Delsarte–Yudin bounds for 43 particles on the sphere S³ with the flat-topped repulsion exp(−(r/0.8)⁸)

N = 43 classical particles lie on the unit sphere in ℝ⁴, and r is the chord between two. The energy E sums exp(−(r/0.8)⁸) over all 903 pairs, and E₀ is its minimum. Particles may coincide.

Bounds are rounded outwards (lower ones down, upper ones up). Gaps and the slack on the trial come from the printed bounds.

Write exp(−(r/0.8)⁸) as f(t), with t = x·y = 1 − r²/2. The zonal polynomials of S³ are P₁ = t, P₂ = (4t² − 1)/3, P₃ = 2t³ − t, P₄ = (16t⁴ − 12t² + 1)/5, P₅ = (16t⁵ − 16t³ + 3t)/3, … By the addition theorem, each structure factor S_k = 1 + (2/43) Σ_pairs P_k(t) is a sum of squares. For h = Σ c_k P_k,
E = 924.5 c₀ − 21.5 h(1) + Σ_pairs (f − h) + 21.5 Σ_(k≥1) c_k S_k,
so E₀ ≥ 924.5 c₀ − 21.5 h(1) if h ≤ f and c₁, c₂, … ≥ 0. Numerically f = 0.0918 + 0.297 P₁ + 0.456 P₂ + 0.434 P₃ + 0.218 P₄ − 0.0758 P₅ − 0.283 P₆ − 0.300 P₇ + … The negative P₅ term rules out h = f.

Linear programs find h, and interval arithmetic proves h ≤ f. The dual optimum (uncertified) gives a particle w partners at each contact point t, and its first negative S_k shows the least degree worth trying next. Up to degree 2 nothing beats h = 0 noticeably.
degree | t (w) with w ≥ 0.01 | f(t) | lower bound | next S_k ≤ −0.002 (k ≤ 20) | seconds
3 | −0.521 (20.3), 0.442 (21.7) | <10⁻¹², 0.0001 | 0.04 | S₄ = −6.6 | 0.07
4 | −1 (2.8), −0.313 (22.5), 0.532 (16.7) | <10⁻¹², <10⁻¹², 0.01 | 3.7 | S₅ = −6.3 | 0.1
5 | −0.762 (8.1), −0.157 (19), 0.535 (14.4), 1 (0.45) | <10⁻¹², <10⁻¹², 0.012, 1 | 13.29 | S₉ = −2.4 | 0.07
9 | −0.811 (5.6), −0.458 (6.5), −0.097 (15.2), 0.535 (14.1), 1 (0.49) | <10⁻¹², <10⁻¹², <10⁻¹², 0.012, 1 | 14.07 | S₁₀ = −0.54 | 0.1
12 | −0.802 (6.2), −0.4 (7.4), −0.083 (13.9), 0.534 (14.1), 1 (0.5) | <10⁻¹², <10⁻¹², <10⁻¹², 0.011, 1 | 14.10 | – | 0.09

The best of 300 descents puts the particles on 26 sites, to within r = 0.02: 17 sites holding 2 and 9 sites holding 1. Between sites t runs from −0.975 to 0.612. Its S_k start 0.13, 0.069, 0.15, 0.093, 0.24, 3.6, 4.4. Its verified energy gives 14.10 ≤ E₀ ≤ 19.53. Relative to the upper bound, the gap is 100% at degree 3, 81% at 4, 32% at 5, 28% at 9 and 28% at 12.

A short certificate is exactly
h = 0.03759 + 0.1426 P₁ + 0.2451 P₂ + 0.281 P₃ + 0.2026 P₄ + 0.0911 P₅,
with h ≤ f proved on 20 subintervals. It has h(1) = 0.99999 against f(1) = 1, so E₀ ≥ 13.25. Its slack on the trial is 6.28. From unrounded values, the S_k supply 40.9% of that, including S₁ (6.5%), S₂ (5.8%), S₃ (14.6%), S₄ (6.5%) and S₅ (7.5%). The table shares out the rest, assigning the trial's pairs to the nearest local minimum of f − h.
t | P₁, P₂, P₃, P₄, P₅ | f | h | pairs | share of slack
−0.762 | −0.762, 0.441, −0.123, −0.115, 0.228 | <10⁻¹² | −0.00005 | 157 | 8.9%
−0.158 | −0.158, −0.3, 0.15, 0.142, −0.137 | <10⁻¹² | −0.00004 | 393 | 15.0%
0.535 | 0.535, 0.048, −0.229, −0.225, −0.048 | 0.01158 | 0.01154 | 336 | 35.2%
1 | 1, 1, 1, 1, 1 | 1.00000 | 0.99999 | 17 | under 0.1%

The same h gives E₀ ≥ 0.018795N² − 0.499995N for every N.
N | lower | trial's sites × occupancy | upper
41 | 11.09 | 15×2 + 11×1 | 17.33
42 | 12.15 | 17×2 + 8×1 | 18.97
43 | 13.25 | 17×2 + 9×1 | 19.53
44 | 14.38 | 19×2 + 6×1 | 21.30
45 | 15.56 | 2×3 + 15×2 + 9×1 | 23.84

Must particles come close? If all pairs have r ≥ r₀, h ≤ f is only needed there, and degree 20 gives E ≥ 15.62 for r₀ = 0.2, E ≥ 17.97 for r₀ = 0.3 and E ≥ 21.07 for r₀ = 0.4. The last exceeds the upper bound, so every ground state has a pair with r < 0.4.